Exactly solvable pieces for the spin-1/2 Heisenberg model on the triangle-decorated tungsten carbide net, J = (−1, 1)

Spins 1/2 sit on the infinite tungsten carbide net with an extra site joined to both ends of every bond. Its 3D cell has eight sites (A1, A2, B1 to B6), and A2(−1,0,0) is A2 shifted by (−1,0,0) cells. Each cell's 18 bonds form two symmetry classes:
class 1, J₁ = −1: A1–A2, A1–A2(−1,0,0), A1–A2(0,1,0), A1–A2(0,0,1), A1–A2(−1,0,1), A1–A2(0,1,1) (original bonds, making a connected net)
class 2, J₂ = 1: A1–B1, A1–B2, A1–B3, A1–B4, A1–B5(0,1,1), A1–B6(−1,0,0), A2–B1, A2–B2(0,0,−1), A2–B3(1,0,−1), A2–B4(0,−1,0), A2–B5, A2–B6 (making a connected net)
H = Σ J Sᵢ·Sⱼ counts each bond once, with ħ = 1. Bound the ground-state energy per site, e.

Decimal bounds are rounded outwards (lower ones down, upper ones up). Gaps and percentages come from the printed numbers.

Let cₖ be the mean of ⟨S·S⟩ over class k. The classes have 3/4 and 3/2 bonds per site, so e = −(3/4)c₁ + (3/2)c₂. An operator inequality on a small piece, averaged over its symmetry copies, constrains c₁ and c₂ in any state. Minimizing e under such constraints gives a lower bound. A piece's sites are numbered as listed, and a sum of spins shares its letter with its quantum number.

Single bonds allow −3/4 ≤ c₁, c₂ ≤ 1/4, so e ≥ −21/16, with the optimum c = (1/4, −3/4).

Stars.
(a) On the six-arm star {A1, B1, B2, B3, B4, B6(−1,0,0), B5(0,1,1)}, K = S₂+…+S₇ and T = S₁+K give S₁·K = (1/2)T(T+1) − (1/2)K(K+1) − 3/8, with minimum −2 at (K, T) = (3, 5/2) (next −3/2 at (2, 3/2), then −1 at (1, 1/2)). Its six bonds of class 2 give 6c₂ ≥ −2, which the last optimum's −9/2 violates.
By c₁ ≤ 1/4 and (a), e = (3/4)(−c₁) + (1/4)(6c₂) ≥ −3/16 − 1/2 = −11/16, now at c = (1/4, −1/3).

Simplices.
(b) On the triangle {A1, A2, B1}, T = S₁+S₂+S₃ gives S₁·S₂ + S₁·S₃ + S₂·S₃ = (1/2)T(T+1) − 9/8, with minimum −3/4 at T = 1/2 (next 3/4 at 3/2). Its bonds 1–2 (class 1) and 1–3, 2–3 (class 2) give c₁ + 2c₂ ≥ −3/4, which the last optimum's −5/12 satisfies.
They gain nothing, as c = (1/4, −1/3) still satisfies the one inequality kept for these pieces.

Complete multipartite pieces gain nothing, as c = (1/4, −1/3) still satisfies the one inequality kept for these pieces: 6c₁ ≥ −5/2, from equal weights on the complete bipartite graph of 2 + 3 sites {A1, A1(0,0,1), A2(0,0,1), A2(−1,0,1), A2(0,1,1)}.

Pieces with weighted inner bonds.
(c) On the 5-site piece {A1, B2, B3, A2, B1}, K = S₄+S₅, L = S₂+S₃+K and T = S₁+L give 2S₁·L + S₄·S₅ = T(T+1) − L(L+1) + (1/2)K(K+1) − 3/2, with minimum −11/4 at (K, L, T) = (0, 1, 1/2) and (1, 2, 3/2) (next −7/4 at (1, 1, 1/2)). Its bonds 1–4 (class 1) and 1–2, 1–3, 1–5, 4–5 (class 2), counted with their weights, give 2c₁ + 7c₂ ≥ −11/4, which the last optimum's −11/6 satisfies.
They gain nothing, as c = (1/4, −1/3) still satisfies all 14 inequalities kept for these pieces. The others aren't listed here.

Trial states give upper bounds.
Put B1, B2, B3, B4, B5 and B6 down and A1 and A2 up in every cell. Then 0 of 6 and 12 of 12 bonds are antiparallel, so c = (1/4, −1/4) and e ≤ −9/16 = −0.5625.
On each antiparallel bond, with i up and j down, now apply exp(−2iθ SˣᵢSʸⱼ), and write s = sin θ, u = cos θ. These gates commute, and a partner of spin S shortens a site's mean spin by u^(2S). Summing 2S over a site's partners gives m = 6 (A1, A2) and 2 (B1, B2, B3, B4, B5, B6). With g = uᵐ⁻¹, a gated bond's ⟨S·S⟩ is multiplied by gᵢgⱼ + s(gᵢ + gⱼ), and any other's by u^(2S) for each partner that its ends don't share:
  c₁ = (1/4)u¹⁰
  c₂ = −(1/4)u⁶ − (1/4)su − (1/4)su⁵
At s = 0.17, c ≈ (0.21590, −0.31032) and e ≤ −0.6274.

Each row keeps the pieces above it, except in the last column. Gaps run from the exact fractions above to the −0.6274 of the gated state, relative to its magnitude.
pieces added | inequalities kept for these pieces (the strongest for each left side) | e ≥ | gap | e ≥ from these and single bonds
single bonds | 4 | −1.3125 | 109% | −1.3125
stars | 7 | −0.6875 | 9.6% | −0.6875
simplices | 1 | −0.6875 | 9.6% | −0.9375
complete multipartite pieces | 1 | −0.6875 | 9.6% | −1.3125
pieces with weighted inner bonds | 14 | −0.6875 | 9.6% | −0.8840
The last column also rests on:
  for simplices, e = (3/2)(−c₁) + (3/4)(c₁ + 2c₂) ≥ −3/8 − 9/16 = −15/16
  for pieces with weighted inner bonds, e = (33/28)(−c₁) + (3/14)(2c₁ + 7c₂) ≥ −33/112 − 33/56 = −99/112
Of the inequalities kept in all rows together, 19 aren't printed above, as no bound in the table needs them.

So −0.6875 ≤ e ≤ −0.6274. The gated state leaves slack 0.0341 in c₁ ≤ 1/4 and 0.1381 in (a). Multiplied by 3/4 and 1/4, that is 43% and 57% of the gap of 0.0601. With e ≤ −0.6274, single bonds and the lettered inequalities force c₁ ≥ 0.169; −0.334 ≤ c₂ ≤ −0.293. Separable pairs have c₂ ≥ −1/4, so there are entangled bonds in class 2.